An off-centre donor in a parabolic wire

The confinement has ω_x = 0.1 and ω_y = 0.1. In effective atomic units and without spin, H = ½p² + 0.005(x − 3)² + 0.005y² − 1/r. Enclose E, the second level with even parity under y → −y and odd parity under z → −z, in the 3D continuum.

Bounds, including intermediate ones, are rounded outwards (lower ones down, upper ones up). Gaps and percentages come from the printed numbers.

Expanded, H = H₀ − 1/r with H₀ = ½p² + 0.005ρ² − 0.03x + 0.045, where ρ² = x² + y². Its normal modes have Ω = 0.1 along x; Ω = 0.1 along y, and motion along z is free. So its spectrum in the sector starts at E₀ = 0.1.

Dropping the harmonic terms leaves the Coulomb level n = 3, so E ≥ −1/18. Giving 0.37p² to the attraction puts its level n = 3 at −(1/18)/0.74. Then H₀ − 0.37p² starts at 0.1·√0.26 ≥ 0.05099. Together, E ≥ −0.02409.

To prove E ≥ ε, show that H − ε has at most one negative eigenvalue. For a share t of the kinetic energy, write H − ε = [t(p² + λ²)/2 − 1/r] + W. The bracket is diagonal in the Sturmians, which are Coulomb functions with the common exponent λ and ⟨1/r⟩ = 1. Its entries are tλn − 1, with n = radial nodes + ℓ + 1, so only the first few are negative. If W ≥ 0, then W ≥ WP(PWP)⁻¹PW for any projector P (Aronszajn), and with P on a few Sturmians that leaves a finite matrix.

Now P takes all Sturmians with n ≤ N. The upper bound is Rayleigh–Ritz's in the same shells, with its own λ, and both are checked in interval arithmetic.
N | functions | λ | t | lower | upper | gap/binding | seconds, given λ
3 | 3 | 0.55 | 0.53 | −0.012 | 0.093 | 1.5 | 0.03
4 | 7 | 0.55 | 0.45 | 0.006 | 0.074 | 0.95 | 0.04
6 | 22 | 0.55 | 0.38 | 0.0206 | 0.042 | 0.30 | 0.04
8 | 50 | 0.55 | 0.36 | 0.0253 | 0.0326 | 0.10 | 0.06
11 | 125 | 0.8 | 0.194 | 0.0276 | 0.02927 | 0.023 | 0.2
15 | 308 | 0.8 | 0.19 | 0.02851 | 0.028708 | 0.0028 | 0.6
18 | 525 | 0.8 | 0.19 | 0.028624 | 0.028666 | 5.9e-4 | 2
The binding energy obeys 0.071334 ≤ E₀ − E ≤ 0.071376, and relative gaps use its lower end. The earlier lower bounds fall short of the best upper one by 118% (free atom) and 74% (shared kinetic energy). For a host like CdTe (mass 0.1, permittivity 10) the energy unit is 27.2 meV, so this level lies about 1.94 meV below E₀.

Keeping only the lowest angular momenta, at N = 15 and the same λ, with t searched afresh:
max ℓ | its weight in ψ at N = 18 (uncertified) | lower | upper
1 | 0.4744 | −0.036 | 0.14
2 | 0.1354 | −0.024 | 0.074
3 | 0.1830 | 0.002 | 0.058
4 | 0.1051 | 0.016 | 0.043
5 | 0.0442 | 0.0204 | 0.0384

The best Ritz function's moments (uncertified) are ⟨1/r⟩ ≈ 0.140, ⟨x²⟩ ≈ 12.9, ⟨y²⟩ ≈ 4.50, ⟨z²⟩ ≈ 102 and ⟨x⟩ ≈ 2.68.

Other levels, bounded the same way:
sector | level | lower | upper | level − E ≥ | ≤
even in y, even in z | 1 | −0.447117 | −0.447097 | −0.475783 | −0.475721
odd in y, even in z | 1 | −0.021441 | −0.021427 | −0.050107 | −0.050051
odd in y, odd in z | 1 | 0.082345 | 0.082349 | 0.053679 | 0.053725
even in y, odd in z | 1 | −0.059447 | −0.059446 | −0.088113 | −0.088070

Varying the offset, which leaves E₀ the same:
offset | binding at least | at most
0.3 | 0.07485 | 0.07501
1.8 | 0.07392 | 0.07407
3 | 0.071334 | 0.071376
3.9 | 0.06755 | 0.06789